Borromean windows of ABCD and its parts, in hollow wells

Particles move in the three-dimensional continuum at zero total momentum, with H = Σkᵢpᵢ² + gΣxᵢⱼ v(rᵢⱼ), p = −i∇ and v(r) = −r² exp(−r). Here k = ħ²/2m is 1 for A, 1 for B, 1 for C and 1/4 for D, and x is 1 for AB, 1 for AC, 0.62 for AD, 1 for BC, 0 for BD and 0 for CD. For ABC, ABD, ACD and ABCD, numbered as written, bound the critical g above which H has negative spectrum. Which can be bound while none of their parts is?

Bounds are rounded outwards (lower ones down, upper ones up), which can only narrow a proved window. The table's ratios come from the printed bounds, and are also rounded outwards.

Counting nodes at zero energy shows that p² + gv first binds at g₀ ∈ [0.21685, 0.21686]. So a pair binds at g₀(kᵢ + kⱼ)/x, which is in [0.4337, 0.4338] for AB, [0.4337, 0.4338] for AC, [0.4371, 0.4373] for AD and [0.4337, 0.4338] for BC.
If the kinetic energy T is at least Σaᵢⱼpᵢⱼ², with each pᵢⱼ conjugate to rᵢⱼ, then H ≥ 0 for g ≤ g₀ min(a/x). The naive shares (kᵢ + kⱼ)/(number of bodies − 1) drop each pair's overall motion, and Hall and Post's (kᵢ + kⱼ)(mᵢ + mⱼ)/Σm do not. Better still, take a simplex with squared edges Dᵢⱼ, put (Dⱼₗ − Dᵢₗ)/2Dᵢⱼ of each spectator's pₗ into pᵢⱼ, match T whenever pᵢ = −pⱼ and the rest vanish, and tune D until a is nearly proportional to x. Shares and their equations are exact rationals, used unrounded, and decimals of a/x are rounded down. In the other direction, a trial state has negative energy above g = ⟨T⟩/⟨−Σxv⟩.

ABC. For AB, AC and BC, the naive a/x = (1, 1, 1) gives 0.2168, and Hall and Post's (4/3, 4/3, 4/3) gives 0.2891. Edges D₁₂ = 1, D₁₃ = 1 and D₂₃ = 1 give p₁₂ = (p₁ − p₂)/2, p₁₃ = (p₁ − p₃)/2 and p₂₃ = (p₂ − p₃)/2. Matching needs
a₁₂ + (1/4) a₁₃ + (1/4) a₂₃ = 2
(1/4) a₁₂ + a₁₃ + (1/4) a₂₃ = 2
(1/4) a₁₂ + (1/4) a₁₃ + a₂₃ = 2
so T = (4/3) p₁₂² + (4/3) p₁₃² + (4/3) p₂₃². Now a/x ≥ (4/3, 4/3, 4/3), and nothing binds up to 0.2891. A Gaussian with ⟨r²⟩ ≈ (56.1, 56.1, 56.1) has ⟨T⟩ ≤ 0.1606 and ⟨Σxv⟩ ≤ −0.3818, so its energy is negative from g = 0.4207.

ABD. For AB and AD, the naive a/x = (1, 1.008) gives 0.2168, and Hall and Post's (2/3, 1.680) gives only 0.1445. Edges D₁₂ = 40, D₁₃ = 26 and D₂₃ = 43 give p₁₂ = (p₁ − p₂)/2 + (17/80)p₃, p₁₃ = (p₁ − p₃)/2 + (3/52)p₂ and p₂₃ = (p₂ − p₃)/2 − (7/43)p₁. Matching needs
a₁₂ + 0.1956 a₁₃ + 0.4393 a₂₃ ≈ 2
0.0827 a₁₂ + a₁₃ + 0.1137 a₂₃ ≈ 1.25
0.5077 a₁₂ + 0.3110 a₁₃ + a₂₃ ≈ 1.25
so T ≈ 1.784 p₁₂² + 1.102 p₁₃² + 0.001683 p₂₃². Now a/x ≥ (1.783, 1.778), and nothing binds up to 0.3855. A Gaussian with ⟨r²⟩ ≈ (61.4, 50.0, 72.3) has ⟨T⟩ ≤ 0.1153 and ⟨Σxv⟩ ≤ −0.2043, so its energy is negative from g = 0.5644.

ACD. For AC and AD, the naive a/x = (1, 1.008) gives 0.2168, and Hall and Post's (2/3, 1.680) gives only 0.1445. Edges D₁₂ = 40, D₁₃ = 26 and D₂₃ = 43 give p₁₂ = (p₁ − p₂)/2 + (17/80)p₃, p₁₃ = (p₁ − p₃)/2 + (3/52)p₂ and p₂₃ = (p₂ − p₃)/2 − (7/43)p₁. Matching needs
a₁₂ + 0.1956 a₁₃ + 0.4393 a₂₃ ≈ 2
0.0827 a₁₂ + a₁₃ + 0.1137 a₂₃ ≈ 1.25
0.5077 a₁₂ + 0.3110 a₁₃ + a₂₃ ≈ 1.25
so T ≈ 1.784 p₁₂² + 1.102 p₁₃² + 0.001683 p₂₃². Now a/x ≥ (1.783, 1.778), and nothing binds up to 0.3855. A Gaussian with ⟨r²⟩ ≈ (61.4, 50.0, 72.3) has ⟨T⟩ ≤ 0.1153 and ⟨Σxv⟩ ≤ −0.2043, so its energy is negative from g = 0.5644.

ABCD. For AB, AC, AD and BC, the naive a/x = (2/3, 2/3, 0.6720, 2/3) gives 0.1445, and Hall and Post's (4/7, 4/7, 1.440, 4/7) gives only 0.1239. Edges D₁₂ = 38, D₁₃ = 38, D₁₄ = 61, D₂₃ = 39, D₂₄ = 68 and D₃₄ = 68 give p₁₂ = (p₁ − p₂)/2 + (1/76)p₃ + (7/76)p₄, p₁₃ = (p₁ − p₃)/2 + (1/76)p₂ + (7/76)p₄, p₁₄ = (p₁ − p₄)/2 + (15/61)(p₂ + p₃), p₂₃ = (p₂ − p₃)/2, p₂₄ = (p₂ − p₄)/2 + (23/136)p₁ + (29/136)p₃ and p₃₄ = (p₃ − p₄)/2 + (23/136)p₁ + (29/136)p₂. Matching needs
a₁₂ + 0.2370 a₁₃ + 0.0646 a₁₄ + (1/4) a₂₃ + 0.1095 a₂₄ + 0.0019 a₃₄ ≈ 2
0.2370 a₁₂ + a₁₃ + 0.0646 a₁₄ + (1/4) a₂₃ + 0.0019 a₂₄ + 0.1095 a₃₄ ≈ 2
0.1664 a₁₂ + 0.1664 a₁₃ + a₁₄ + 0.4477 a₂₄ + 0.4477 a₃₄ ≈ 1.25
0.2633 a₁₂ + 0.2633 a₁₃ + a₂₃ + 0.0822 a₂₄ + 0.0822 a₃₄ ≈ 2
0.3506 a₁₂ + 0.0062 a₁₃ + 0.5564 a₁₄ + (1/4) a₂₃ + a₂₄ + 0.5087 a₃₄ ≈ 1.25
0.0062 a₁₂ + 0.3506 a₁₃ + 0.5564 a₁₄ + (1/4) a₂₃ + 0.5087 a₂₄ + a₃₄ ≈ 1.25
so T ≈ 1.309 p₁₂² + 1.309 p₁₃² + 0.8123 p₁₄² + 1.310 p₂₃² + 0.002201 p₂₄² + 0.002201 p₃₄². Now a/x ≥ (1.309, 1.309, 1.310, 1.310), and nothing binds up to 0.2838. A Gaussian with ⟨r²⟩ ≈ (53.7, 53.7, 69.5, 55.5, 81.6, 81.6) has ⟨T⟩ ≤ 0.1895 and ⟨Σxv⟩ ≤ −0.4575, so its energy is negative from g = 0.4143.

Sums of correlated Gaussians (their number and time in brackets) give upper bounds. The last column is the critical g relative to the g at which one of the cluster's pairs first binds, so it is at most 1.
cluster | critical g ≥ | ≤, small basis | ≤, large basis | ratio
ABC | 0.2891 | 0.3483 (8, 0.09 s) | 0.3446 (32, 0.9 s) | [0.666, 0.795]
ABD | 0.3855 | 0.4335 (8, 0.1 s) | 0.4249 (32, 0.5 s) | [0.888, 0.980]
ACD | 0.3855 | 0.4335 (8, 0.1 s) | 0.4249 (32, 0.5 s) | [0.888, 0.980]
ABCD | 0.2838 | 0.3490 (10, 0.2 s) | 0.3428 (48, 2.2 s) | [0.654, 0.791]
ABC is bound with no bound part for 0.3446 < g ≤ 0.4337. ABD is bound with no bound part for 0.4249 < g ≤ 0.4337. ACD is bound with no bound part for 0.4249 < g ≤ 0.4337. ABCD has negative spectrum before any pair does, but ABC is only excluded up to 0.2891, so which of them binds first is undecided.